Zero-point energy of ²⁴Mg¹⁰⁷Ag from local energies

The ²Σ⁺ state of ²⁴Mg¹⁰⁷Ag, not rotating and with electron spin ignored, is modelled in cm⁻¹ on the whole line by

H = −2.203 d²/dx² + V, V = 4861y² + 890y³ + 300y⁴, y = 1 − e⁻ˣ < 1.

Here x = 1.6(r − 2.626) for a bond length r in Å, and the reduced mass 19.59 u gives the kinetic coefficient K = 2.203. V was fitted to B3LYP/def2-TZVPP energies from 2.32 to 3.18 Å (rms error 0.6 cm⁻¹ about its unrounded minimum) and made to keep a single well outside that range; the rounded numbers define H.

Enclose the lowest eigenvalue E₀, and test the spectroscopic formulas for ²⁴Mg¹⁰⁷Ag against it. All claims are about this model, not about experiment.

Bounds, including any figure marked "at least", are rounded outwards (lower ones down, upper ones up). Slacks and percentages come from the printed numbers.

Expanding, V = 4861(x² − 0.8169x³ + 0.3704x⁴ + …). Perturbation theory then gives levels Y₀₀ + ωₑ(v + ½) − ωₑxₑ(v + ½)², with ωₑ = 2√(2.203·4861) = 206.966500, ωₑxₑ = 1.532506 and Dunham's constant Y₀₀ = −0.015588.

A Morse curve D(y − η)² has levels (2v + 1)√(KD)(1 − η) − K(v + ½)². With D = 4215.6 and η = −0.0026, V minus that curve is about −0.0285 − 21.92y + 645.4y² + 890y³ + 300y⁴, which is at least −0.211 (lowest at y = 0.016). So

E₀ ≥ √(2.203·4215.6)·1.0026 − 2.203/4 − 0.211 ≥ 95.85.

For A = d/dx + W(y), H = K A†A + U with U = V − KW² + K(1 − y)dW/dy, so E₀ ≥ min U. A linear W repeats the Morse comparison. A term wy² in W would cancel the 890y³ at w ≈ 4.30, and keeps U bounded below for |w| < √(300/2.203) = 11.7. Take

W = −0.4085 + 46.95y + 4.29y²,
U ≈ 103.0632 − 0.02611y − 6.259y² + 2.563y³ + 259.5y⁴.

U has minima 103.0249 at y = −0.113 and 103.0259 at y = 0.107, so E₀ ≥ 103.024. That removes 99% of the Morse bound's slack. It is still 0.061 under the best upper bound below, 103.0848468. In an uncertified grid solution the discarded K⟨A†A⟩ accounts for 9.3×10⁻⁵ cm⁻¹, and the rest is the mean of U above the bound.

From above, take φ = exp(−46.64x − 47e⁻ˣ). Integrating by parts, 94⟨yⁿ⁺¹⟩ = (0.72 − n)⟨yⁿ⟩ + n⟨yⁿ⁻¹⟩, so ⟨y⟩ = 0.007660, ⟨y²⟩ = 0.01061548, ⟨y³⟩ = 1.842×10⁻⁵ and ⟨y⁴⟩ = 0.00033835. The kinetic energy is 2.203·46.64/2, and

E₀ ≤ ⟨H⟩ ≈ 51.37396 + 51.60186 + 0.01639 + 0.10150, at most 103.0938.

The local energy Hφ/φ ≈ 103.255 − 28.99y − 5.427y² + 890y³ + 300y⁴ has variance σ² = 5.5466. Also V ≥ 4240(y + 0.007)² − 1.6, which puts E₁ above 285.4. Temple's inequality, E₀ ≥ ⟨H⟩ − σ²/(E₁ − ⟨H⟩), then lowers ⟨H⟩ by 5.5466/(285.4 − 103.0938) ≈ 0.03042, to E₀ ≥ 103.0632.

Now multiply φ by a polynomial F(y). Any positive ψ gives Barta's bound E₀ ≥ min Hψ/ψ, which is the factorization with W = −ψ′/ψ; a linear program chooses F for it. Temple's bound uses the F of lowest energy (Ritz's). Each slack is the distance below 103.0848468, relative to the anharmonic shift |E₀ − ωₑ/2| = 0.398.

degree ≤ | Barta | slack | Temple | slack | Ritz (upper) | time
0 | −2309.98 | 606000% | 103.0632 | 5.4% | 103.0938 | 300 ms
2 | −439.86 | 136000% | 103.064 | 5.2% | 103.0934 | 400 ms
4 | 102.26 | 207% | 103.084753 | 0.024% | 103.084865 | 400 ms
6 | 103.060 | 6.2% | 103.0848461 | 0.00018% | 103.0848469 | 600 ms
8 | 103.08415 | 0.18% | 103.0848467 | 2.5×10⁻⁵% | 103.0848468 | 1.3 s

Barta's certificate for degree ≤ 6 is F = 1 + 0.0492y + 0.0505y² − 1.3999y³ − 1.429y⁴ − 0.66y⁵ + 2.43y⁶. Its local energy dips to 1322 at y = −1.888, 103.0618 at y = −0.224, 103.0600 at y = −0.031, 103.0604 at y = 0.141, 208 at y = 0.923 and 1259 at y = 1.000, while φ has an rms width of 0.10 in y. Sturm's theorem shows that neither F nor (H − 103.06)(Fφ)/φ has a root with y ≤ 1.

Barta's bound passes Temple's for φ alone at degree 8. For ²⁴Mg¹⁰⁷Ag the best enclosure is 103.0848467 ≤ E₀ ≤ 103.0848468 cm⁻¹. Hence ωₑ/2 = 103.483 is too high by at least 0.39, ωₑ/2 − ωₑxₑ/4 = 103.1001 is too high by at least 0.015 and ωₑ/2 − ωₑxₑ/4 + Y₀₀ = 103.084536 is too low by at least 0.00031.

Gaps and ratios use the printed bounds unless stated. Intermediate decimals and uncertified values are each rounded from full precision, but the tested formulas use the printed constants. The final lower bound is the table's at degree 8, and the worked certificates are lower rungs.